The magnetization curve of the spin-(½, 3/2, 3/2) Heisenberg distorted diamond chain

Each cell n ∈ ℤ has spins aₙ, bₙ and cₙ of lengths ½, 3/2 and 3/2 (ħ = 1), and

H = H₀ − h Sᶻ_total, with H₀ = Σₙ [aₙ·bₙ + cₙ·aₙ₊₁ + 0.25 bₙ·cₙ + 0.5 (aₙ·cₙ + bₙ·aₙ₊₁)].

Bound M, the ground state's Sᶻ per cell, for h ≥ 0.

Bounds on energies, M and h are rounded outwards (lower ones down, upper ones up). Widths come from the printed bounds.

Let e(h) be the ground-state energy per cell. At h = 4, the translates of

K = 0.75 a₁·b₁ + 0.25 a₂·b₂ + c₁·a₂ + 0.25 b₁·c₁ + 0.5 a₁·c₁ + 0.5 b₁·a₂ − 2 aᶻ₁ − 2 aᶻ₂ − 3.75 bᶻ₁ − 0.25 bᶻ₂ − 4 cᶻ₁

add up to H. The lowest sectors of K begin at −11.435 for total Sᶻ = 3/2 (38 states), −11.789 for 5/2 (25), −12.1162 for 7/2 (13) and −12.115 for 9/2 (5). So e(4) ≥ −12.117.

Below, L ≤ e comes in the same way from clusters of up to seven spins, with optimized weights. These are separate certificates, which are not printed, and L(4) = −12.1036 improves on the bound from K. A matrix-product state with ⟨H₀⟩ ≤ ε and magnetization m (both rounded safely) gives e ≤ U = ε − hm, rounded up. Reversing all spins shows that M ≥ 0 for h > 0. A ground state at h is a trial state at h′, so (h′ − h)M ≤ U(h) − L(h′), and the best h′ on each side gives the last column. A cluster certificate proves M = 3.5 for h > 5.251.

h | ε | m | U | L | proved M
0 | −2.2039 | 0.9862 | −2.2039 | −2.221 | within ±2.31
0.5 | −2.1022 | 2.5 | −3.3522 | −3.3559 | 2.26 to 2.51
1 | −2.1022 | 2.5 | −4.6022 | −4.6044 | 2.4926 to 2.5004
1.5 | −2.1022 | 2.5 | −5.8522 | −5.8537 | 2.4963 to 2.5005
2 | −2.1022 | 2.5 | −7.1022 | −7.1034 | 2.4978 to 2.5007
2.5 | −2.10229 | 2.5 | −8.35229 | −8.35314 | 2.4985 to 2.5009
3 | −2.10229 | 2.5 | −9.60229 | −9.60309 | 2.4990 to 2.5014
3.5 | −2.10229 | 2.5 | −10.85229 | −10.85318 | 2.4992 to 2.5027
4 | −2.1022 | 2.5 | −12.1022 | −12.1036 | 2.4994 to 2.5082
4.5 | −2.1022 | 2.5 | −13.3522 | −13.3563 | 2.49 to 2.85
5 | 0.5791 | 3.0675 | −14.7584 | −14.776 | 2.80 to 3.36
5.5 | 2.8125 | 3.5 | −16.4375 | −16.4375 | 3.5

The trial energy −2.10229 − 2.5h exceeds L(0.5) by at most 0.00361 and L(4) by at most 0.00131, so 2.5 − 0.00361/(h − 0.5) ≤ M ≤ 2.5 + 0.00131/(4 − h) in between. For 1.5 ≤ h ≤ 3.5, this keeps M within 2.4963 to 2.5027, where 5/2 is 5/7 of saturation. The trial state at h = 2.5 has, averaged over n, ⟨aᶻₙ⟩ = −0.412, ⟨bᶻₙ⟩ = 1.456, ⟨cᶻₙ⟩ = 1.456, ⟨aₙ·bₙ⟩ = −0.956, ⟨cₙ·aₙ₊₁⟩ = −0.956, ⟨bₙ·cₙ⟩ = 2.213, ⟨aₙ·cₙ⟩ = −0.744 and ⟨bₙ·aₙ₊₁⟩ = −0.744.

At h = 2.5, the rows 1 and 4 give (−4.6044 + 8.35229)/1.5 ≤ M ≤ (−8.35229 + 12.1036)/1.5. That interval depends on the cluster (a run of sites in the order a₁, b₁, c₁, a₂, …) as follows. The row a₁…b₂ beats the −12.117 of K on the same cluster, because K has simple weights in place of the optimal ones.

best of up to three clusters of each length, by the sum of both L | L(1) | L(4) | M(2.5) | width, as a part of saturation | time
a₁…a₂ | −4.9 | −12.146 | 2.30 to 2.53 | 6.6% | 0.06 s
a₁…b₂ | −4.71 | −12.116 | 2.428 to 2.510 | 2.3% | 0.2 s
a₁…c₂ | −4.6118 | −12.112 | 2.493 to 2.507 | 0.40% | 0.3 s
first table (up to 7 spins) | −4.6044 | −12.1036 | 2.4985 to 2.5009 | 0.069% | 0.6 s

The rounded table can't prove an exactly flat plateau, but it limits how wide one can be. A state of magnetization M has ⟨H₀⟩ ≥ L + hM for every row of the first table. To be a ground state it must lie at or below every trial energy, which is possible only between the fields listed here for chosen values of M.

M | ⟨H₀⟩ ≥ | lowest h | highest h
1/2 | −2.221 | 0 | (−2.2039 + 2.221)/(0.9862 − 0.5) ≤ 0.04
3/2 | −2.221 | 0 | (−2.10229 + 2.221)/(2.5 − 1.5) ≤ 0.12
5/2 | −2.10309 | (−2.10309 + 2.2039)/(2.5 − 0.9862) ≥ 0.06 | (0.5791 + 2.10309)/(3.0675 − 2.5) ≤ 4.73